Ising chain, with J₁, J₂, J₃, J₄, K, L and h

An infinite chain has spins σ = ±1. The energy is the sum over i of w = J₁σᵢ₋₁σᵢ + J₂σᵢ₋₂σᵢ + J₃σᵢ₋₃σᵢ + J₄σᵢ₋₄σᵢ + Kσᵢ₋₂σᵢ₋₁σᵢ + Lσᵢ₋₄σᵢ₋₂σᵢ − hσᵢ. Bound the least energy per site, E₀, over all sequences, for (J₁, J₂, J₃, J₄, K, L, h) = (−1, 6, 7, 1, −3, −2, 7) and (2, 1, 2, 2, 1, 1, 2).

A sequence is a walk v → v′ on 16 states, the last four symbols, and w(x) is the cost of appending x. For any function u, u(v′) − u(v) telescopes, so E₀ ≥ min [w + u(v′) − u(v)] over all steps. Any cycle's mean cost is an upper bound, and the best u reaches the minimum mean cycle.

For (−1, 6, 7, 1, −3, −2, 7), no step is cheaper than appending + to −−−−, so E₀ ≥ 1 − 6 − 7 − 1 − 3 − 2 − 7 = −25. Howard's policy iteration chooses one step p from each state, at first the cheapest. It keeps the best cycle, reroutes the states that miss it, and solves u(v) = w − (cycle mean) + u(v′) along p. The next round takes the steps of least w + u(v′). The table gives each round's p, after rerouting, and its u.

v | w(+) | w(−) | p₁ | u₁ | p₂ | u₂
++++ | 1 | −1 | − | 38/5 | − | 26/3
+++− | 9 | −9 | − | 0 | − | 0
++−+ | −1 | 1 | + | 44/5 | + | 12
++−− | −5 | 5 | + | 2/5 | − | −2/3
+−++ | −13 | 13 | + | 6/5 | + | 10/3
+−+− | −5 | 5 | + | 32/5 | + | 32/3
+−−+ | −15 | 15 | + | −16/5 | + | 0
+−−− | −19 | 19 | + | −98/5 | + | −46/3
−+++ | 3 | −3 | − | 28/5 | − | 20/3
−++− | 11 | −11 | − | −2 | − | −2
−+−+ | −7 | 7 | + | 14/5 | + | 6
−+−− | −11 | 11 | + | −28/5 | + | −4/3
−−++ | −11 | 11 | + | 16/5 | + | 16/3
−−+− | −3 | 3 | + | 42/5 | − | 34/3
−−−+ | −21 | 21 | + | −46/5 | + | −6
−−−− | −25 | 25 | + | −128/5 | + | −64/3

Gaps are relative to the full range of the energy per site, from the minimum to the maximum mean cycle, 104/3.
Round 1: repeating (−+++−) gives E₀ ≤ −43/5. The worst step, ++−− → +−−−, gives E₀ ≥ 5 − 98/5 − 2/5 = −15, a gap of 18%.
Round 2: repeating (−−+++−) gives E₀ ≤ −29/3. Take u = u₂. Then no excess Δ = w + u(v′) − u(v) + 29/3 is negative:

v | u | Δ(+) | Δ(−)
++++ | 26/3 | 32/3 | 0
+++− | 0 | 92/3 | 0
++−+ | 12 | 0 | 28/3
++−− | −2/3 | 16/3 | 0
+−++ | 10/3 | 0 | 52/3
+−+− | 32/3 | 0 | 8/3
+−−+ | 0 | 0 | 36
+−−− | −46/3 | 0 | 68/3
−+++ | 20/3 | 44/3 | 0
−++− | −2 | 104/3 | 0
−+−+ | 6 | 0 | 64/3
−+−− | −4/3 | 0 | 20/3
−−++ | 16/3 | 0 | 40/3
−−+− | 34/3 | 4/3 | 0
−−−+ | −6 | 0 | 48
−−−− | −64/3 | 0 | 104/3

Δ vanishes along +−−− → −−−+ → −−++ → −+++ → +++− → ++−− → +−−−, which repeats (+++−−−), so E₀ = (J₁ − J₂ − 3J₃ − J₄)/3 = −29/3. No other cycle ties. A cheapest fault, …(+++−−−) +++−−+++−−− (+++−−−)…, pays 16/3 on ++−− → +−−+. Now vary L alone. As E₀ is concave, certificates at the crossings and limits (not shown) prove the whole table.

a ground state | E₀ | range
(++−−−−) | (3L − 5)/3 | L ≤ −31/3
(++−−−) | (3L − 29)/5 | −31/3 ≤ L ≤ −58/9
(+++−−−) | −29/3 | −58/9 ≤ L ≤ −2/9
(+++−−) | (−49 − 3L)/5 | −2/9 ≤ L ≤ 11/3
(++++−−) | (−25 − 3L)/3 | L ≥ 11/3

For (2, 1, 2, 2, 1, 1, 2), no step is cheaper than appending + to −−+−, so E₀ ≥ −2 + 1 − 2 − 2 − 1 − 1 − 2 = −9.

v | w(+) | w(−) | p₁ | u₁ | p₂ | u₂ | p₃ | u₃
++++ | 7 | −7 | − | −16/5 | − | −16/5 | − | 0
+++− | 1 | −1 | − | 6/5 | − | 6/5 | − | 30/7
++−+ | 1 | −1 | − | 0 | − | 0 | − | 72/7
++−− | −1 | 1 | + | −2/5 | + | −2/5 | − | 18/7
+−++ | 3 | −3 | − | −14/5 | − | −14/5 | − | 54/7
+−+− | −3 | 3 | + | −8/5 | + | −8/5 | − | 60/7
+−−+ | −3 | 3 | − | −2 | − | −2 | + | 22/7
+−−− | −5 | 5 | + | −12/5 | + | −24/5 | + | −8/7
−+++ | 1 | −1 | − | 14/5 | + | 2/5 | + | 26/7
−++− | −5 | 5 | + | −12/5 | + | −12/5 | + | 8
−+−+ | −1 | 1 | + | −6/5 | + | −6/5 | + | 66/7
−+−− | −3 | 3 | + | −12/5 | + | −12/5 | + | 20/7
−−++ | −3 | 3 | + | 12/5 | + | 0 | + | 24/7
−−+− | −9 | 9 | + | −38/5 | + | −38/5 | + | 22/7
−−−+ | −5 | 5 | + | 0 | + | −12/5 | + | 8/7
−−−− | −7 | 7 | + | −22/5 | + | −34/5 | + | −22/7

Gaps are relative to the full range, 68/7.
Round 1: repeating (−++−+) gives E₀ ≤ −13/5. The worst step, −+++ → ++++, gives E₀ ≥ 1 − 16/5 − 14/5 = −5, a gap of 25%.
Round 2: repeating (−++−+) gives E₀ ≤ −13/5. The worst step, ++−− → +−−−, gives E₀ ≥ 1 − 24/5 + 2/5 = −17/5, a gap of 8.2%.
Round 3: repeating (−−−++++) gives E₀ ≤ −19/7. Take u = u₃. Then no excess Δ = w + u(v′) − u(v) + 19/7 is negative:

v | u | Δ(+) | Δ(−)
++++ | 0 | 68/7 | 0
+++− | 30/7 | 68/7 | 0
++−+ | 72/7 | 8/7 | 0
++−− | 18/7 | 16/7 | 0
+−++ | 54/7 | 12/7 | 0
+−+− | 60/7 | 4/7 | 0
+−−+ | 22/7 | 0 | 40/7
+−−− | −8/7 | 0 | 40/7
−+++ | 26/7 | 0 | 16/7
−++− | 8 | 0 | 16/7
−+−+ | 66/7 | 0 | 20/7
−+−− | 20/7 | 0 | 12/7
−−++ | 24/7 | 0 | 72/7
−−+− | 22/7 | 0 | 80/7
−−−+ | 8/7 | 0 | 68/7
−−−− | −22/7 | 0 | 68/7

Δ vanishes along +−−− → −−−+ → −−++ → −+++ → ++++ → +++− → ++−− → +−−−, which repeats (++++−−−), so E₀ = (3J₁ − J₂ − 5J₃ − 5J₄ + K − 3L − h)/7 = −19/7. No other cycle ties. A cheapest fault, …(++++−−−) +++−−− (++++−−−)…, pays 16/7 on −+++ → +++−. Now vary h ≥ 0 alone.

a ground state | E₀ | range
(++++−−−) | (−17 − h)/7 | 0 ≤ h ≤ 4
(++−) | (−5 − h)/3 | 4 ≤ h ≤ 10
(++++−) | (5 − 3h)/5 | 10 ≤ h ≤ 20
(+) | 9 − h | h ≥ 20